Degenerate orbitals and ferromagnetism on a graph of six sites and seven bonds

N electrons have the one-particle Hamiltonian T for each spin, and a repulsion U > 0 on every site. Find the lowest eigenvalue E₀ and all ground states for
  (a) T = (c₁†c₂ + c₁†c₃ + 2c₂†c₃ + 2c₂†c₄ + c₂†c₅ + c₃†c₅ + 2c₅†c₆ + h.c.) + 5c₂†c₂ + c₃†c₃ + 4c₅†c₅; N = 2
  (b) T = (4c₁†c₂ + 2c₁†c₃ + 4c₂†c₃ + 2c₂†c₄ + 4c₂†c₅ + 2c₃†c₅ + c₅†c₆ + h.c.) + 3c₁†c₁ + 11c₂†c₂ + c₃†c₃ + 4c₅†c₅; N = 2
  (c) T = (−c₁†c₂ − c₁†c₃ + 2c₂†c₃ + c₂†c₄ + c₂†c₅ + c₃†c₅ + c₅†c₆ + h.c.) + 2c₂†c₂ + c₃†c₃ + c₅†c₅; N = 2
  (d) T = (2c₁†c₂ + c₁†c₃ + 3c₂†c₃ + c₂†c₄ + c₂†c₅ + c₃†c₅ + 2c₅†c₆ + h.c.) + 5c₂†c₂ + c₃†c₃ + c₅†c₅ + 3c₆†c₆; N = 2

(a) With b = c₁ + c₂ + c₃, 2c₂ + c₄, c₂ + c₃ + c₅, 2c₅ + c₆, Σ b†b has T's hoppings and the diagonal (1, 6, 2, 1, 5, 1). So T = Σ b†b − Σ c†c, and as the squares and the repulsion are nonnegative, E₀ ≥ −N = −2. Equality requires that no site is doubly occupied, and that all electrons are in orbitals that every b annihilates. These are spanned by
  φ₁ = (0, −1, 1, 2, 0, 0)
  φ₂ = (−1, 0, 1, 0, −1, 2)
Filling each with spin up reaches the bound. Sites 4 and 6 belong to one orbital each, so in a ground state each orbital has just one electron. Where two orbitals overlap, avoiding double occupancy then makes their spins symmetric (Mielke and Tasaki). Overlaps link φ₁ and φ₂ at site 3, so the ground states are one multiplet of spin 1, at E₀ = −2.

(b) With b = 2c₁ + 2c₂ + c₃, 2c₂ + c₄, 2c₂ + c₃ + 2c₅, c₅ + c₆, Σ b†b has T's hoppings and the diagonal (4, 12, 2, 1, 5, 1). So T = Σ b†b − Σ c†c, and E₀ ≥ −N = −2. The null orbitals are
  φ₁ = (0, −1, 2, 2, 0, 0)
  φ₂ = (−1, 0, 2, 0, −1, 1)
Sites 4 and 6 belong to one orbital each. Overlaps link φ₁ and φ₂ at site 3, so the ground states are one multiplet of spin 1, at E₀ = −2.

(c) With b = c₁ − c₂ − c₃, c₂ + c₄, c₂ + c₃ + c₅, c₅ + c₆, Σ b†b has T's hoppings and the diagonal (1, 3, 2, 1, 2, 1). So T = Σ b†b − Σ c†c, and E₀ ≥ −N = −2. The null orbitals are
  φ₁ = (0, −1, 1, 1, 0, 0)
  φ₂ = (1, 0, 1, 0, −1, 1)
Sites 4 and 6 belong to one orbital each. Overlaps link φ₁ and φ₂ at site 3, so the ground states are one multiplet of spin 1, at E₀ = −2.

(d) With b = c₁ + 2c₂ + c₃, c₂ + c₄, c₂ + c₃ + c₅, c₅ + 2c₆, Σ b†b has T's hoppings and the diagonal (1, 6, 2, 1, 2, 4). So T = Σ b†b − Σ c†c, and E₀ ≥ −N = −2. The null orbitals are
  φ₁ = (1, −1, 1, 1, 0, 0)
  φ₂ = (−2, 0, 2, 0, −2, 1)
Sites 4 and 6 belong to one orbital each. Some of the overlaps link φ₁ and φ₂ at site 1, so the ground states are one multiplet of spin 1, at E₀ = −2.